Error bounds on the dipole moment μ_y of norbornene

Norbornene, C₇H₁₀, has the SMILES C1=CC2CCC1C2, whose order numbers its heavy atoms. The conformer taken has these (x, y, z) in Å and their images under x → −x: C1 (−0.67, 0.53, 1.39), C3 (1.13, −0.31, 0.21), C4 (0.78, 0.51, −1.08), C7 (0, −1.37, 0.18), H on C1 (−1.33, 1.12, 2.02), H on C3 (2.16, −0.68, 0.24), H on C4 (1.21, 1.52, −1.05), H on C4 (1.18, 0.01, −1.97), H on C7 (0, −1.98, −0.74), H on C7 (0, −2.02, 1.05). Ĥ is the Coulomb Hamiltonian of 2 electrons (50 more are frozen) in 20 orbitals: 16a′² of Hartree–Fock (RHF) in cc-pVDZ, and the 19 virtual combinations closest to the STO-3G space. Its rounded integrals define a finite-basis problem, not the continuum one. Energies are in mEh, with totals counted from E(RHF) = −270.881 Eh. The lowest Fock levels are 16a′ −335, 11a″ 288, 17a′ 515 (33% on H), 18a′ 533 and 12a″ 540 (27% on C7). Percentages are uncertified weights of orbitals on atoms (all H together) and, below, of vectors in excitations i → a of the RHF determinant (only the largest are listed).

ψ is the lowest of 110 ¹A′ states (in Cs), and A is the dipole moment μ_y, Σqy over all charges q, about the centre of nuclear charge (in D). Operators are projected on these states. Enclose ⟨A⟩ in ψ from the means E, a and standard deviations σ, Δ of Ĥ, A in trial states φ: the normalized Møller–Plesset wavefunctions through a given order. A sharp floor under the second level may be used. Bounds are rounded outwards. Widths are taken from the printed bounds; other table entries, intermediate steps and diagnostics use unrounded values.

As an exception, ratios quoted in the text come from the printed numbers. Bounds on sin θ and the margin after ± are rounded up, and the worst-case cos θ down.

The one-electron matrix of A has the rounded eigenvalues −5.68, …, 9.18, and the frozen electrons add 3.63. Filling the unrounded ones from either end with 1 pair gives A₋ = −7.8 ≤ A ≤ A₊ = 22. The determinant's Δ² = 2×0.776² (16a′ → 23a′) + 2×0.431² (16a′ → 17a′) + 2×0.229² (16a′ → 22a′) + 2×0.183² (16a′ → 21a′) + 2×0.162² (16a′ → 20a′) + … ≈ 1.35², and its σ² = 123² is 75% 16a′² → 11a″² and 5.8% 16a′² → 11a″ 14a″. The second ¹A′ level (47% 16a′ → 17a′), rounded down, is β = 548. A verified Cholesky factorization of Ĥ − β plus a rank-one term proves that only ψ lies below it (this step needs the whole matrix, and is not timed below).

Write ψ = φ cos θ + χ sin θ, with χ ⊥ φ. Any admixture of levels above β adds to the spread of φ's energy, so (Temple, Eckart) tan θ ≤ σ/(β − E), which for order 1 is 48.83/(548 + 15.7): at worst, sin θ = 0.08631 and cos θ = 0.9962. If B ⪰ 0 has mean b in φ, Cauchy–Schwarz gives ⟨B⟩ ≥ ⟨ψ|B|φ⟩²/b ≥ (b cos θ − Δ sin θ)²/b for a positive bracket (Weinhold). Here a = 0.05 and Δ = 1.359. For B = A + 7.8 the bracket is 7.85×0.9962 − 1.359×0.08631 = 7.70, so ⟨A⟩ ≥ −7.8 + 7.70²/7.85 ≈ −0.3. For B = 22 − A the bracket is 21.95×0.9962 − 1.359×0.08631 = 21.75, so ⟨A⟩ ≤ 22 − 21.75²/21.95 ≈ 0.45. Without Δ, the bound a ± (A₊ − A₋) sin θ = 0.05 ± 2.58 is 7.5 times as wide.

The same steps for each trial state, with the milliseconds taken to find it, give:
φ | dimension | ms | E | σ | a | Δ | sin θ ≤ | lower | upper
RHF | 1 | <0.1 | 0.0 | 123 | 0.06 | 1.35 | 0.220 | −0.9 | 1.7
order 1 | 110 | 0.1 | −15.7 | 48.8 | 0.05 | 1.36 | 0.0864 | −0.24 | 0.45
order 2 | 110 | 0.2 | −18.3 | 20.1 | 0.04 | 1.36 | 0.0356 | −0.07 | 0.17
order 3 | 110 | 0.2 | −18.8 | 8.15 | 0.035 | 1.36 | 0.0144 | −0.006 | 0.079
order 4 | 110 | 0.2 | −18.9 | 3.18 | 0.033 | 1.35 | 0.00562 | 0.017 | 0.050
order 6 | 110 | 0.3 | −18.9 | 0.407 | 0.0319 | 1.35 | 0.000718 | 0.0299 | 0.0339
order 8 | 110 | 0.4 | −18.9 | 0.0340 | 0.03176 | 1.35 | 5.99×10⁻⁵ | 0.03160 | 0.03193

The RHF value, 0.06007002, is first excluded by order 4, and order 8 proves that correlation in this space lowers ⟨A⟩ by 0.02814 to 0.02848 D. ⟨A⟩ is positive, as order 4 is the first to prove. The width at order 8 is 1.2% of 0.0283, the distance from RHF's 0.0601 to the uncertified true 0.0318.

Diagonalization (uncertified) gives E₀ = −18.91 and ⟨A⟩ = 0.031762, and locates the slack. For some of the trial states, the table compares the bound on sin θ that an exact E₀ would allow with the true value, and then shows what the error χ is made of and how much it changes ⟨A⟩:
φ | E − E₀ | Eckart's √((E − E₀)/(β − E₀)) | true sin θ | χ | unsigned cosine of χ and (A − a)φ | linear term, sin 2θ ⟨χ, Aφ⟩ | ⟨A⟩ − a
order 1 | 3.2 | 0.076 | 0.067 | 99% doubles | 0.088 | −0.016 | −0.020
order 2 | 0.56 | 0.032 | 0.028 | 98% doubles | 0.11 | −0.0085 | −0.0091
order 3 | 0.093 | 0.013 | 0.011 | 97% doubles | 0.11 | −0.0036 | −0.0036
order 4 | 0.014 | 0.0050 | 0.0044 | 97% doubles | 0.11 | −0.0013 | −0.0013
order 6 | 0.00022 | 0.00063 | 0.00055 | 97% doubles | 0.092 | −0.00014 | −0.00014

For order 2, (A − a)φ is 96% singles and χ mainly doubles, and taking the two as parallel overstates the linear term 9.1-fold.

With order 8's sin θ ≤ 5.99×10⁻⁵, other observables are bounded too:
observable | range | RHF | a | Δ | lower | upper
inverse-distance sum at C1, Σ1/r over the active electrons, with r measured from the C1 nucleus, averaged over its Cs images (in a₀⁻¹) | [0.32, 1.64] | 0.9741 | 0.982670 | 0.0935 | 0.982658 | 0.982681
kinetic energy, ½Σp² over the 2 active electrons (in Eh) | [2.26, 7.74] | 2.3043 | 2.350402 | 0.354 | 2.350359 | 2.350445